Bounds on the pair-binding energy of a 12-site piece of the triangular lattice in the attractive Hubbard model

The sites, with one orbital each, lie on a triangular grid:

   1
 2   3       4
       5   6   7
 8   9      10
  11  12

The 16 nearest-neighbour bonds are 1–2–3, 5–6–7, 8–9, 11–12, 1–3, 3–5, 4–6, 4–7, 5–9, 6–10, 7–10, 8–11, 9–11 and 9–12. The Hamiltonian is H = −t Σ hᵢⱼ + U Σ nᵢ↑nᵢ↓, where hᵢⱼ = Σσ (c†ᵢσ cⱼσ + h.c.) hops along a bond. Here t = 1 and U = −4, so energies are in units of t.

E(N) is the lowest energy of this finite lattice model with N electrons and any spin. We bound Δ = E(12) + E(10) − 2E(11).

Bounds are rounded outwards (lower ones down, upper ones up). Differences and percentages come from the printed numbers.

The one-electron levels are −2.875, −2.562, −2.116, −0.630, 0 (twice), 1 (three times), 1.424, 1.562 and 2.197, so 11 free electrons leave an open shell, with three in the two orbitals at 0.

energy | N = 10 | N = 11 | N = 12 | second difference
free electrons | −16.366 | −16.366 | −16.366 | 0.000
least interaction energy | −20 | −20 | −24 | −4
best determinant found (upper bounds) | −26.958 | −27.956 | −30.998 | −2.044
Lanczos vector (upper bounds) | −28.558 | −29.477 | −32.474 | −2.078

The Lanczos vectors have spins 0, 1/2 and 0. To prove Δ < 0, a lower bound on E(11) must exceed the mean of its neighbours' upper bounds, −30.516. For each N we minimize ⟨H⟩ over moments for which ⟨A†B⟩ is a positive semidefinite matrix and ⟨A†(Σnᵢ − N)⟩ = 0, averaging over the 16 permutations of the sites that preserve H, and verify the dual solution in interval arithmetic. For N = 11 every multiplet has a member with total Sᶻ = ½, so that is fixed too. Rung 0 draws A and B from 1, cᵢσ, nᵢ, nᵢ↑nᵢ↓, cᵢ↑cᵢ↓ and the spins Sᵢ, and each later rung adds a family, all together with adjoints, spin-rotated images and i ↔ j.

rung | added | most moments | seconds | E(10) ≥ | E(11) ≥ | E(12) ≥ | Δ ≥ | Δ ≤
0 | – | 302 | 0.2 | −36.367 | −36.367 | −40.367 | −17.780 | 11.702
1 | nᵢ↓cᵢ↑ on the 12 sites | 430 | 0.2 | −29.592 | −31.004 | −33.497 | −4.135 | 0.976
2 | c†ⱼ↓cᵢ↑cᵢ↓ on the 16 bonds | 972 | 1.6 | −29.415 | −30.616 | −33.121 | −3.582 | 0.200
3 | nᵢcⱼ↑ on the 16 bonds | 1798 | 3.7 | −28.795 | −30.039 | −32.602 | −2.443 | −0.954
4 | c†ₖ↓cᵢ↑cᵢ↓ on the 13 pairs i, k two bonds apart | 2722 | 12 | −28.723 | −29.929 | −32.570 | −2.339 | −1.174
5 | nᵢcₖ↑ on the 13 pairs i, k two bonds apart | 3618 | 22 | −28.667 | −29.809 | −32.546 | −2.259 | −1.414

Rung 3 is the first to prove Δ < 0, so no chemical potential makes N = 11 the ground state. Moving one electron between two separate copies that hold 11 each lowers their total energy by 1.414 to 2.259. The last brackets on the three energies are 0.109, 0.332 and 0.072 wide, which makes that on Δ 0.845 wide, or 41% of the trial states' |Δ|.

Rung 4 gives these bounds when it is told less about the sector. With only the mean number fixed, it admits an equal mixture of 10 and 12 electrons, so no list of operators could prove Δ < 0.

rung 4 with | E(10) ≥ | E(11) ≥ | E(12) ≥ | Δ ≥ | Δ ≤
no condition on Sᶻ | −28.723 | −30.672 | −32.570 | −2.339 | 0.312
only ⟨Σnᵢ⟩ = N | −28.723 | −30.673 | −32.570 | −2.339 | 0.314

These are some of the last rung's uncertified moments, with the symmetry-averaged trial states' in brackets.

moment | N = 10 | N = 11 | N = 12
⟨n₁⟩ | 0.751 (0.752) | 0.760 (0.752) | 0.762 (0.755)
⟨n₃⟩ | 0.675 (0.647) | 0.770 (0.648) | 0.668 (0.640)
⟨n₄⟩ | 0.927 (0.930) | 1.206 (1.239) | 1.489 (1.509)
⟨n₅⟩ | 1.467 (1.556) | 1.329 (1.556) | 1.520 (1.589)
⟨n₆⟩ | 0.654 (0.623) | 0.684 (0.607) | 0.589 (0.553)
⟨n₇⟩ | 0.671 (0.663) | 0.594 (0.561) | 0.577 (0.561)
Σ⟨nᵢ↑nᵢ↓⟩ | 3.688 (3.659) | 4.038 (3.885) | 4.704 (4.682)

Around other electron numbers, rung 3 gives:

N | E(N) ≥ | E(N) ≤ | Δ ≥ | trial Δ | Δ ≤
7 | −21.820 | −21.640 | – | – | –
8 | −24.769 | −24.627 | 1.300 | 2.060 | 2.344
9 | −26.134 | −25.554 | −2.456 | −2.077 | −0.917
10 | −28.795 | −28.558 | 0.943 | 2.085 | 2.559
11 | −30.039 | −29.477 | −2.443 | −2.078 | −0.954
12 | −32.602 | −32.474 | 1.514 | 2.508 | 2.764
13 | −33.395 | −32.963 | −2.354 | −2.057 | −1.193
14 | −35.678 | −35.509 | 1.273 | 2.142 | 2.480
15 | −36.350 | −35.913 | – | – | –